Two-electron density-matrix bounds for ammonia oxide (H₃NO), (12e, 10o)

The model geometry is C3v, with these bond lengths in Å: N–O 1.31; each N–H 1.05. Angle: H1–N–H2 103°. H is the Coulomb Hamiltonian of 12 electrons in the 10 natural orbitals of a ¹A′ CASSCF/cc-pVDZ solution, with 3 inner orbitals (3 a′) kept full. This finite model is defined by its integrals in double precision, and its lower bounds say nothing about the continuum.

Orbitals (Cs labels; main atomic weights):
1 (a′), 2 (a″): O 2p
3 (a′): σ(N–O, N–H); N 2s 56%, H 1s 31%
4 (a′): σ(N–H1); N 2p 59%, H1 1s 26%
5 (a″): σ(N–H2, N–H3); N 2p 59%, H2/H3 1s 39%
6 (a′): σ(N–O); N 2p 47%, O 2p 43%
7 (a′): σ*(N–O); O 2p 47%, N 2p 22%
8 (a′): σ*(N–H1); H1 1s 38%, N 2p 35%
9 (a″): σ*(N–H2, N–H3); H2/H3 1s 57%, N 2p 35%
10 (a′): σ*(N–H); H 1s 54%, N 2s 20%, non-valence 10%

The determinant Φ with occupations |2222220000⟩ lies at −130.9440 hartree. E is H's lowest singlet eigenvalue, in millihartree (mEh) from there, and −E will be called the correlation energy. How closely does each positivity condition bound E, and what does it forbid?

Energy bounds are rounded outwards (lower ones down, upper ones up). The gaps and percentages that follow come from the printed numbers, and are rounded down where marked ≥.

⟨H⟩ is linear in the one- and two-electron density matrices (the moments), so its minimum under conditions that every state obeys is a lower bound, here certified in interval arithmetic. The minimizing moments are called the optimum. With annihilators a, occupations n = a†a and their total N, ⟨B†B⟩ ≥ 0 for any linear combination B of monomials aa (D), a†a† (Q) or a†a (G). For aaa (T1) or a†aa (T2), the three-electron terms cancel in ⟨B†B + BB†⟩ ≥ 0. The moments are spin-invariant, and obey the sum rules ⟨X(N − 12)⟩ = ⟨XS_z⟩ = 0 for X = 1 or a†a. So the 12 electrons form 21 singlet and 45 triplet pairs, and the 8 holes 10 and 18. The 1,391 distinct moments fill blocks of these sizes.
operators | A′ | A″
D, Q, spin 0 | 34 | 21
D, Q, spin 1 | 24 | 21
G, spin 0 | 58 | 42
G, spin 1 | 58 | 42
T1, spin 1/2 | 175 | 155
T1, spin 3/2 | 56 | 64
T2, spin 1/2 | 532 | 468
T2, spin 3/2 | 231 | 219

H couples Φ by V = 187 mEh to a function with occupations |2222202000⟩ that lies Δ = 1846 above it, so those two alone reach about Δ/2 − √(V² + Δ²/4) = −19. Full CI (7,028 ¹A′ functions) gives a state Ψ with the leading weights |2222220000⟩ 0.945, |2222202000⟩ 0.0073, |2220220200⟩ 0.0052, |2222020020⟩ 0.0052, |2221120110⟩ 0.0045, |2211220101⟩ 0.0034 and occupations 1.995, 1.995, 1.983, 1.973, 1.973, 1.968, 0.032, 0.030, 0.030, 0.022. Ψ proves E ≤ −124.790 and is numerically exact, so a lower bound's gap to that is its own slack. Among cheaper upper bounds, CISD (175 functions) gives −118.3, CISDT (921 functions) gives −119.3 and CISDTQ (2,795 functions) gives −124.640.

In the ladder, Pauli caps each spin orbital at one electron. An eigenvalue is the least value of a condition's mean square over B with coefficients of norm 1, and the last column has those below −10⁻⁵ of the next two conditions, at each optimum.
conditions | E ≥ | gap | gap over −E | seconds | eigenvalues
D | −13024 | 12899.21 | 10337% | 0.9 | Q −4.9, G −29
D+Pauli | −10007 | 9882.21 | 7919% | 0.9 | Q −1.0, G −10
DQ | −803 | 678.21 | 543% | 0.9 | G −1.5, T1 −0.26
DG | −162.9 | 38.11 | 31% | 1.2 | Q −0.044, T1 −0.037
DQG | −144.9 | 20.11 | 16% | 1.3 | T1 −0.0082, T2 −0.013
DQG+T1 | −133.07 | 8.28 | 6.6% | 3.0 | T2 −0.0041
DQG+T2 | −125.368 | 0.578 | 0.46% | 33 | –
DQG+T1+T2 | −125.368 | 0.578 | 0.46% | 36 | –

D alone lets orbital 3 [σ(N–O, N–H)] hold 5.08 electrons, and Pauli closes 23% of the D gap.

The D+Pauli optimum violates Q, for example on orbitals 1, 2 [O 2p]. For B = a†₁↑a†₂↓, B†B = (1−n₁↑)(1−n₂↓) = 1 − n₁↑ − n₂↓ + n₁↑n₂↓ has the rounded mean 0.000 in Ψ, but −0.966 in that optimum. In all, Q closes 93% of the D+Pauli gap. Imposing this inequality alone gives E ≥ −9310, or 7.6% of the gain from Q. All of Q on these 2 orbitals gives E ≥ −8347, or 18% of that gain.

The DQ optimum violates G, for example on orbitals 7 [σ*(N–O)] and 10 [σ*(N–H)]. For B = a†₇↑a₁₀↓, B†B = (1−n₇↑)n₁₀↓ = n₁₀↓ − n₇↑n₁₀↓ has the mean 0.010 in Ψ, but −0.057 in that optimum. In all, G closes 97% of the DQ gap. Imposing this inequality alone gives E ≥ −801, or 0.3% of the gain from G. All of G on these 2 orbitals gives E ≥ −801, or 0.3% of that gain.

The DG optimum violates Q, for example on orbitals 1, 2 [O 2p]. Take B₁ = a†₂↑a†₂↓ and B₂ = a†₁↑a†₁↓.
rounded mean of | Ψ | DG
B₁†B₁ = (1−n₂↑)(1−n₂↓) = 1 − n₂↑ − n₂↓ + n₂↑n₂↓ | 0.001 | −0.002
B₂†B₂ = (1−n₁↑)(1−n₁↓) = 1 − n₁↑ − n₁↓ + n₁↑n₁↓ | 0.001 | −0.002
B₁†B₂ = a₂↓a₂↑a†₁↑a†₁↓ = a†₁↑a†₁↓a₂↓a₂↑ | 0.000 | −0.011
The last column's −0.002 for B₁ is already impossible, and the cross term makes it worse. For B = B₁ + B₂, ⟨B†B⟩ = −0.002 − 0.002 − 2×0.011 = −0.026, against 0.002 in Ψ. In all, Q closes 47% of the DG gap. Imposing this 2×2 block alone gives E ≥ −162.1, or 4.4% of the gain from Q. All of Q on these 2 orbitals gives E ≥ −161.0, or 11% of that gain.

The DQG optimum violates T1, for example on orbitals 3 [σ(N–O, N–H)], 6 [σ(N–O)], 7 [σ*(N–O)] and 10 [σ*(N–H)]. Take B₁ = a₆↑a₃↓a₃↑ and B₂ = a₁₀↓a₇↑a₆↑ (braces are anticommutators).
rounded mean of | Ψ | DQG
{B₁†, B₁} = n₃↑n₃↓n₆↑ + (1−n₃↑)(1−n₃↓)(1−n₆↑) = 1 − n₃↑ − n₃↓ − n₆↑ + n₃↑n₃↓ + n₃↑n₆↑ + n₃↓n₆↑ | 0.9712 | 0.9782
{B₂†, B₂} = n₆↑n₇↑n₁₀↓ + (1−n₆↑)(1−n₇↑)(1−n₁₀↓) | 0.0023 | 0.0001
{B₁†, B₂} = [n₆↑ + (1−n₆↑)]a†₃↑a†₃↓a₁₀↓a₇↑ = a†₃↑a†₃↓a₁₀↓a₇↑ | 0.0058 | −0.0352
In the last column the cross term's size exceeds the Cauchy–Schwarz limit √(0.9782×0.0001) = 0.0099. For B = B₁ + 18B₂, ⟨B†B + BB†⟩ = 0.9782 + 324×0.0001 − 36×0.0352 = −0.2566, against 1.9252 in Ψ. In all, T1 closes 59% of the DQG gap. Imposing this 2×2 block alone gives E ≥ −144.78, or 1.0% of the gain from T1. All of T1 on these 4 orbitals gives E ≥ −143.83, or 9.0% of that gain.

The DQG optimum violates T2, for example on orbitals 3 [σ(N–O, N–H)], 6 [σ(N–O)], 7 [σ*(N–O)] and 10 [σ*(N–H)]. Take B₁ = a†₁₀↓a₆↑a₃↑, B₂ = a†₃↓a₁₀↑a₃↑ and B₃ = a†₃↓a₇↑a₆↑.
rounded mean of | Ψ | DQG
{B₁†, B₁} = n₃↑n₆↑(1−n₁₀↓) + (1−n₃↑)(1−n₆↑)n₁₀↓ = n₁₀↓ + n₃↑n₆↑ − n₃↑n₁₀↓ − n₆↑n₁₀↓ | 0.9697 | 0.9765
{B₂†, B₂} = n₃↑(1−n₃↓)n₁₀↑ + (1−n₃↑)n₃↓(1−n₁₀↑) | 0.0045 | 0.0016
{B₃†, B₃} = (1−n₃↓)n₆↑n₇↑ + n₃↓(1−n₆↑)(1−n₇↑) | 0.0032 | 0.0008
{B₁†, B₂} = [n₃↑ + (1−n₃↑)]a†₃↓a†₆↑a₁₀↓a₁₀↑ = a†₃↓a†₆↑a₁₀↓a₁₀↑ | −0.0243 | −0.0473
{B₁†, B₃} = [n₆↑ + (1−n₆↑)]a†₃↑a†₃↓a₁₀↓a₇↑ = a†₃↑a†₃↓a₁₀↓a₇↑ | 0.0058 | −0.0352
{B₂†, B₃} = [(1−n₃↓) + n₃↓]a†₃↑a†₁₀↑a₇↑a₆↑ = a†₃↑a†₁₀↑a₇↑a₆↑ | −0.0015 | −0.0011
For B = B₁ + 8B₂ + 8B₃, the last column gives ⟨B†B + BB†⟩ = 0.9765 + 64×0.0016 + 64×0.0008 − 16×0.0473 − 16×0.0352 − 128×0.0011 = −0.3307, against 0.9745 in Ψ. In all, T2 closes 97% of the DQG gap. Imposing this 3×3 block alone gives E ≥ −144.33, or 2.9% of the gain from T2. All of T2 on these 4 orbitals gives E ≥ −142.43, or 13% of that gain.

The DQG+T1 optimum violates T2, for example on orbitals 6 [σ(N–O)], 7 [σ*(N–O)], 8 [σ*(N–H1)], 9 [σ*(N–H2, N–H3)] and 10 [σ*(N–H)]. Take B₁ = a†₉↓a₉↑a₆↑, B₂ = a†₈↓a₈↑a₆↑, B₃ = a†₁₀↓a₁₀↑a₆↑ and B₄ = a†₇↓a₇↑a₆↑.
rounded mean of | Ψ | DQG+T1
{B₁†, B₁} = n₆↑n₉↑(1−n₉↓) + (1−n₆↑)(1−n₉↑)n₉↓ = n₉↓ + n₆↑n₉↑ − n₆↑n₉↓ − n₉↑n₉↓ | 0.00877 | 0.00830
{B₂†, B₂} = n₆↑n₈↑(1−n₈↓) + (1−n₆↑)(1−n₈↑)n₈↓ | 0.00877 | 0.00830
{B₃†, B₃} = n₆↑n₁₀↑(1−n₁₀↓) + (1−n₆↑)(1−n₁₀↑)n₁₀↓ | 0.00569 | 0.00532
{B₄†, B₄} = n₆↑n₇↑(1−n₇↓) + (1−n₆↑)(1−n₇↑)n₇↓ | 0.00198 | 0.00086
{B₁†, B₂} = [n₆↑ + (1−n₆↑)]a†₈↓a†₉↑a₉↓a₈↑ = a†₈↓a†₉↑a₉↓a₈↑ | −0.00186 | −0.00238
{B₁†, B₃} = [n₆↑ + (1−n₆↑)]a†₉↑a†₁₀↓a₁₀↑a₉↓ = a†₉↑a†₁₀↓a₁₀↑a₉↓ | −0.00247 | −0.00265
{B₁†, B₄} = [n₆↑ + (1−n₆↑)]a†₇↓a†₉↑a₉↓a₇↑ = a†₇↓a†₉↑a₉↓a₇↑ | −0.00102 | −0.00122
{B₂†, B₃} = [n₆↑ + (1−n₆↑)]a†₈↑a†₁₀↓a₁₀↑a₈↓ = a†₈↑a†₁₀↓a₁₀↑a₈↓ | −0.00247 | −0.00265
{B₂†, B₄} = [n₆↑ + (1−n₆↑)]a†₇↓a†₈↑a₈↓a₇↑ = a†₇↓a†₈↑a₈↓a₇↑ | −0.00102 | −0.00122
{B₃†, B₄} = [n₆↑ + (1−n₆↑)]a†₇↓a†₁₀↑a₁₀↓a₇↑ = a†₇↓a†₁₀↑a₁₀↓a₇↑ | −0.00033 | −0.00070
For B = B₁ + B₂ + B₃ + 2B₄, the last column gives ⟨B†B + BB†⟩ = 0.00830 + 0.00830 + 0.00532 + 4×0.00086 − 2×0.00238 − 2×0.00265 − 4×0.00122 − 2×0.00265 − 4×0.00122 − 4×0.00070 = −0.00256, against 0.00807 in Ψ. In all, T2 closes 93% of the DQG+T1 gap. Imposing this 4×4 block alone gives E ≥ −133.02, or 0.6% of the gain from T2. All of T2 on these 5 orbitals gives E ≥ −132.90, or 2.2% of that gain.

The optima's moments, here and above, are uncertified. In this selection, n with no arrow counts both spins, and S is an orbital's spin.
rounded mean of | Ψ | DQG+T1+T2 | DQG+T1 | DQG | DQ
n₁, n₂ | 1.995 | 1.995 | 1.991 | 1.992 | 1.718
n₃ | 1.983 | 1.983 | 1.983 | 1.977 | 1.799
n₄, n₅ | 1.973 | 1.972 | 1.970 | 1.967 | 1.794
n₆ | 1.968 | 1.968 | 1.967 | 1.964 | 1.780
n₇ | 0.032 | 0.032 | 0.036 | 0.038 | 0.331
n₈, n₉ | 0.030 | 0.030 | 0.034 | 0.037 | 0.419
n₁₀ | 0.022 | 0.023 | 0.026 | 0.028 | 0.229
a†₇↑a†₇↓a₆↓a₆↑ | −0.086 | −0.087 | −0.089 | −0.101 | −0.183
a†₈↑a†₈↓a₄↓a₄↑ | −0.074 | −0.074 | −0.079 | −0.083 | −0.255
a†₁₀↑a†₁₀↓a₃↓a₃↑ | −0.035 | −0.036 | −0.038 | −0.039 | −0.132
S₆·S₇ | −0.006 | −0.005 | −0.007 | −0.007 | −0.011
S₄·S₈ | −0.005 | −0.005 | −0.004 | −0.004 | 0.007

So −125.368 ≤ E ≤ −124.790. CISD provably holds at least 118.3/144.9 ≥ 81.6% of the correlation energy by DQG, and 118.3/125.368 ≥ 94.3% by DQG+T1+T2.